Frustrating spins 1/2 on a 12-site fragment of the simple cubic lattice

All 12 sites have spin s = 1/2. H = Σ J Sᵢ·Sⱼ over 16 bonds:
J = 1 on 1–3, 2–8, 3–5, 4–5, 4–6, 4–9, 5–7, 6–7, 6–8, 7–12
J = −1 on 9–10, 9–11, 10–12, 11–12
J = x on 5–10, 6–11
As x rises from 0, bound the first point x* at which the ground state's total spin changes.

Bounds are rounded outwards (lower ones down, upper ones up), and the intercepts and slopes of the states' lines are rounded up. Percentages come from the printed bounds.

Write H = A + xB. For x ≤ 0, Lieb–Mattis applies to the sublattices {1,2,5,6,9,10,11,12} and {3,4,7,8}, of spins 8×1/2 = 4 and 4×1/2 = 2, so S = 2. Let E be the lowest energy with S = 2, and F that of the other 6 sectors. Certified diagonalization (<0.1 s) gives, at x = 0:
S | multiplets | energy ≥ | slope ⟨B⟩ ≤
0 | 132 | −4.014 | −0.056
1 | 297 | −4.623 | −0.005
2 | 275 | −5.106 | 0.360
3 | 154 | −4.071 | 0.237
4 | 54 | −2.939 | 0.074
5 | 11 | −1.128 | 0.281
The one sector left out has energy ≥ 1.499.

Split B into solvable pieces:
  S₅·S₁₀ ≥ −(1/2)×(1/2 + 1) = −0.75; likewise S₆·S₁₁
So B ≥ −2×0.75 = −1.5. By Weyl, F ≥ −4.623 − 1.5x while E's state at x = 0 gives E ≤ −5.105 + 0.36x, so x* ≥ 0.482/1.86 ≥ 0.259.

E and F are concave, so they lie above their chords and below their states' lines ⟨A⟩ + x⟨B⟩. The spin holds while one of E's lines is under F's chords, and has changed once one of F's lines is under E's chords. A coarse scan first finds the spin changed at x = 1, so start there.
x = 1: E ≥ −4.898 with line −4.816 − 0.081x, and F ≥ −4.948 (S = 1) with line −4.34 − 0.606x.
  −4.816 − 0.081x minus F's chord is −0.193 at 0 and 0.051 at 1, so x* ≥ 1×0.193/0.244 ≥ 0.79.
  −4.34 − 0.606x minus E's chord is 0.766 at 0 and −0.048 at 1, so x* ≤ 1×0.766/0.814 ≤ 0.95.
x = 0.9: E ≥ −4.894 with line −4.903 + 0.011x, and F ≥ −4.889 (S = 1) with line −4.387 − 0.556x.
  [0, 0.9] is safe: at worst, at 0.9, −4.893 < −4.889.
  −4.903 + 0.011x minus F's chord is −0.0041 at 0.9 and 0.056 at 1, so x* ≥ 0.9 + 0.1×0.0041/0.0601 ≥ 0.9068.
  −4.387 − 0.556x minus E's chord is 0.0066 at 0.9 and −0.045 at 1, so x* ≤ 0.9 + 0.1×0.0066/0.0516 ≤ 0.9128.
x = 0.915: E ≥ −4.8937 with line −4.8919 − 0.0018x, and F ≥ −4.8974 (S = 1) with line −4.3808 − 0.5644x.
  −4.8919 − 0.0018x minus F's chord is −0.00452 at 0.9 and 0.003853 at 0.915, so x* ≥ 0.9 + 0.015×0.00452/0.008373 ≥ 0.9080.
  −4.3808 − 0.5644x minus E's chord is 0.00524 at 0.9 and −0.003526 at 0.915, so x* ≤ 0.9 + 0.015×0.00524/0.008766 ≤ 0.9090.

So 0.9080 ≤ x* ≤ 0.9090. The width is 0.11% of the lower end, and Weyl's bound reached 29% of that end. To first order in x, S = 1 would cross at (−4.623 + 5.106)/(0.36 + 0.005) ≈ 1.32. Classical spins start to cant near 0.500. Further diagonalization finds a ground state with S = 1 at x = 0.911 and 1; S = 0 at x = 1.5, 2, 3, 5 and 10.